A random-field ferromagnet on the kagome lattice, repeating every 18 sites

The infinite kagome lattice consists of the integer points (x, y) with x and y not both even, with metric R² = x² + xy + y². Spins σ = ±1 have H = −Σ J σσ′ − Σ η σ, with bonds on the pairs at R² = 1. The couplings have periods (6,0) and (0,4). A cell's sites are a (1,0), b (3,0), c (5,0), d (0,1), e (1,1), f (2,1), g (3,1), h (4,1), i (5,1), j (1,2), k (3,2), l (5,2), m (0,3), n (1,3), o (2,3), p (3,3), q (4,3), r (5,3). Two letters name a bond, which may cross into the next cell. Unless listed, J = 1 and η = 0.

Sample 1: η = −1 on b; η = 1 on i; η = −2 on j, r; η = 2 on q; η = −4 on d; η = 4 on n.
Sample 2: η = −1 on a, b, g, p; η = −2 on c, i; η = 2 on m, o; η = −3 on f, j; η = −4 on q; η = 4 on l, n.
Sample 3: η = −1 on i, q; η = −2 on b, c, j; η = 2 on m; η = −3 on g; η = −4 on p; η = 4 on d.
Sample 4: η = −1 on j; η = 2 on e; η = −3 on a; η = 3 on p; η = −4 on m; η = 4 on i.

Bound each sample's ground-state energy per cell, E₀, over all configurations of the infinite lattice.

Per cell, E = −S + 2W, where S is the sum of the strengths |J| and |η|, and W is that sum over the broken (positive) terms. A path of bonds between opposite fields, written [a…b], must break a bond or an end's field. If such paths are weighted so that those through each term add to at most its strength, their total weight is at most W. Those tried here repeat no letter and have at most 6 terms.

Sample 1 has S = 52. Its shortest candidates have 3 terms ([bq], [di], [jn], [qr]), and the best weights give W ≥ 4. Breaking bq, di, jn, qr in every cell would pay for these, but gives [bpq] no break. Allowing up to 4, 5 terms (13, 33 candidates) gives 6, 7.
The certificate puts weight 1 on [di], [jn], [qr], [dan], [dlq], [jmn], [bpon]. So E₀ ≥ −52 + 2·7 = −38.
Setting σ = −1 on the whole cell breaks i, n, q (a single letter is a field), so W = 7 and E₀ = −38. The shortest paths proved 57% of W.

Sample 2 has S = 66. Its shortest candidates have 3 terms ([an], [ao], [cm], [il], [jm], [jn], [lq], [op]), and the best weights give W ≥ 7. Breaking cm, il, jm, jn, lq, op, a in every cell would pay for these, but gives [crl] no break. Allowing up to 4, 5 terms (32, 101 candidates) gives 11, 12.
The certificate puts weight 1 on [cm], [il], [jn], [lq], [op], [aon], [crl], [gko], [idl], [jmn], [mrq], [fean]. So E₀ ≥ −66 + 2·12 = −42.
Setting σ = +1 only on l, m, n, r breaks an, cm, cr, dl, il, jm, jn, lq, no, qr, o, so W = 12 and E₀ = −42. The shortest paths proved 58% of W. A ground state can break terms with spare strength only at zero density, and here these are ad, bf, bg, bp, bq, ch, ci, de, ej, fg, fj, gh, hi, hk, kp, pq, b, f, j, q.

Sample 3 has S = 57. Its shortest candidates have 3 terms ([cm], [di], [jm]), and the best weights give W ≥ 3. Breaking cm, di, jm in every cell would pay for these, but gives [crm] no break. Allowing up to 4, 5 terms (11, 36 candidates) gives 5, 6.
The certificate puts weight 1 on [cm], [di], [jm], [dej], [dlq], [daop]. So E₀ ≥ −57 + 2·6 = −45.
Setting σ = +1 only on d breaks ad, de, di, dl, m, so W = 6 and E₀ = −45. The shortest paths proved 50% of W.

Sample 4 has S = 53. Its shortest candidates have 3 terms ([ae], [ej]), and the best weights give W ≥ 2. Breaking ae, ej in every cell would pay for these, but gives [ade] no break. Allowing up to 4, 5 terms (8, 26 candidates) gives 5, 8.
The certificate puts weight 1 on [ae], [adi], [ejm], [icm], [aokp], [ilrm], [jfbp], [mnop]. So E₀ ≥ −53 + 2·8 = −37.
Setting σ = +1 on the whole cell breaks a, j, m, so W = 8 and E₀ = −37. The shortest paths proved 25% of W. Strength is spare on an, bg, bq, ch, cr, de, dl, ef, fg, gh, gk, hi, hk, jn, lq, pq, qr, i.

All this took 0.2 s, with the cell's paths already listed.